An acceptor in a spherical valence band in an exchange field

The Luttinger parameters are γ₁ = 1 and γ₂ = γ₃ = 0.2. With spin-3/2 matrices J, in effective atomic units, H = 0.75p² − 0.2(p·J)² − J_z − 1/r. Enclose E, the lowest level with F_z = L_z + J_z = 1/2 and even parity, in the 3D continuum.

Bounds are rounded outwards (lower ones down, upper ones up). Gaps and percentages come from the printed numbers.

The bands' inverse masses are 0.6 and 1.4. At p = 0 the states J_z = 3/2, 1/2, −1/2, −3/2 have energies −1.5, −0.5, 0.5 and 1.5, so the lowest edge is E₀ = −1.5. The kinetic energy is ½p·Gp for a 12×12 matrix G, whose symmetric choice has eigenvalues 0.2 (×4), 1.2 (×6) and 2 (×2). The momenta commute, so 0.4iε_abc J_c can be added to G_ab for free, which makes them 0.6 (×10) and 3 (×2).

The kinetic energy is at least 0.3p², and the sector's lowest Coulomb level has n = 1, so E ≥ −1/(2·0.6·1²) − 1.5 ≥ −2.33334. From above, the trial function e^(−λr) with nℓ, m, spin = 1s, 0, 1/2 has ⟨H⟩ = 0.5λ² − λ − 0.5, and λ = 1 gives E ≤ −1.

To prove E ≥ ε, show that H − ε has no negative eigenvalue. For a share t of the kinetic energy, write H − ε = [t(p² + λ²)/2 − 1/r] + W. The bracket is diagonal in the Sturmians, which are Coulomb functions with the common exponent λ and ⟨1/r⟩ = 1. Its entries are tλn − 1, with n = radial nodes + ℓ + 1, so only the first few are negative. W is a sum of squares ‖Xψ‖². Projecting each Xψ on a few Sturmians can only lower it, and leaves a finite matrix (Bazley–Fox).

Take t = 0.59, λ = 1.45 and ε = −2.12024, so that W = ½p·(G − 0.59)p + diag(0.0000025, 1.0000025, 2.0000025, 3.0000025). Drop the last term, which is positive. Let c₁ to c₇ be ψ's coefficients on (nℓ, m, spin) = (1s, 0, 1/2), (2s, 0, 1/2), (3s, 0, 1/2), (3d, 2, −3/2), (3d, 1, −1/2), (3d, 0, 1/2), (3d, −1, 3/2). The bracket is nonnegative on all others, and on these it gives
  −0.1445c₁² + 0.711c₂² + 1.5665c₃² + 1.5665c₄² + 1.5665c₅² + 1.5665c₆² + 1.5665c₇².
Projected on n ≤ 2, the term in p·(G − t)p adds
  0.2229(c₁ − (√3/3)c₃ + (80√3/123)c₄ − (40√6/123)c₆ + (80√3/123)c₇)²
  + 0.5943(c₄ − 0.8452c₅ + 0.6817c₆ − 0.4760c₇)²
  + 0.01773(c₅ − 0.7211c₆ + 0.6784c₇)²
  + 0.01542(c₆ − 0.5534c₇)²
  + 0.01175(c₇)².
The sum has the diagonal 0.0784, 0.711, 1.64, 2.44, 2.01, 2.01, 2.01. Eliminating c₇ down to c₁ gives the pivots 2.01, 1.93, 1.93, 2.31, 1.62, 0.711, 0.0049. With no negative pivots, E ≥ −2.12024.

Now every square is projected on n ≤ N + 1 and ℓ ≤ max ℓ + 1. The upper bound is Rayleigh–Ritz's on n ≤ N, with its own λ, and both are checked in interval arithmetic.
N | max ℓ | functions | λ | t | lower | upper | gap/binding | seconds, given λ
1 | 0 | 1 | 0.8 | 0.594 | −1.70 | −1.00 | 11 | 0.07
2 | 1 | 2 | 0.65 | 0.59 | −1.625 | −1.00 | 10 | 0.08
3 | 2 | 7 | 0.65 | 0.5 | −1.606 | −1.5592 | 0.75 | 0.08
5 | 4 | 21 | 0.5 | 0.508 | −1.5636 | −1.56206 | 0.025 | 0.1
7 | 5 | 39 | 0.5 | 0.5 | −1.56254 | −1.56220 | 0.0055 | 0.1
10 | 6 | 82 | 0.5 | 0.49 | −1.562386 | −1.562315 | 0.0011 | 0.1
14 | 7 | 134 | 0.5 | 0.49 | −1.562346 | −1.5623231 | 3.7e-4 | 0.2
20 | 8 | 260 | 0.5 | 0.49 | −1.5623330 | −1.5623262 | 1.1e-4 | 0.3
28 | 10 | 468 | 0.5 | 0.49 | −1.5623289 | −1.5623264 | 4.0e-5 | 0.8
34 | 12 | 682 | 0.5 | 0.49 | −1.5623278 | −1.5623264 | 2.2e-5 | 2
The binding energy obeys 0.0623264 ≤ E₀ − E ≤ 0.0623278, and relative gaps use its lower end. The earlier lower bounds fall short of the best upper one by 1240% (heaviest mass) and 895% (the worked projection).

Keeping only the lowest angular momenta, at N = 20 and the same λ, with t searched afresh:
max ℓ | its weight in ψ at N = 34 (uncertified) | lower | upper
0 | 0.0022 | none found | −1.0000
2 | 0.9620 | −1.5644 | −1.5599
4 | 0.0350 | −1.562421 | −1.562241
6 | 7.7e-4 | −1.5623349 | −1.5623242

The best Ritz function's moments (uncertified), with the first trial's in brackets, are ⟨1/r⟩ ≈ 0.130 (1.00), ⟨r⟩ ≈ 9.21 (1.50), ⟨p²⟩ ≈ 0.155 (1.00), ⟨J_z⟩ ≈ 1.50 (0.500) and ⟨J_z²⟩ ≈ 2.25 (0.250).

Other levels, bounded the same way:
sector | level | lower | upper | level − E ≥ | ≤
F_z = 3/2, even | 1 | −2.051868 | −2.051827 | −0.489542 | −0.489499
F_z = 3/2, odd | 1 | −1.659765 | −1.659763 | −0.097439 | −0.097435
F_z = 1/2, odd | 1 | −1.621038 | −1.621037 | −0.058712 | −0.058709

Varying the coefficient of −J_z:
coefficient of −J_z | E₀ | binding at least | at most
0 | 0 | 0.585404 | 0.585455
0.5 | −0.75 | 0.11132 | 0.11171
1 | −1.5 | 0.062326 | 0.062328
2 | −3 | 0.061436 | 0.061441
4 | −6 | 0.061145 | 0.061149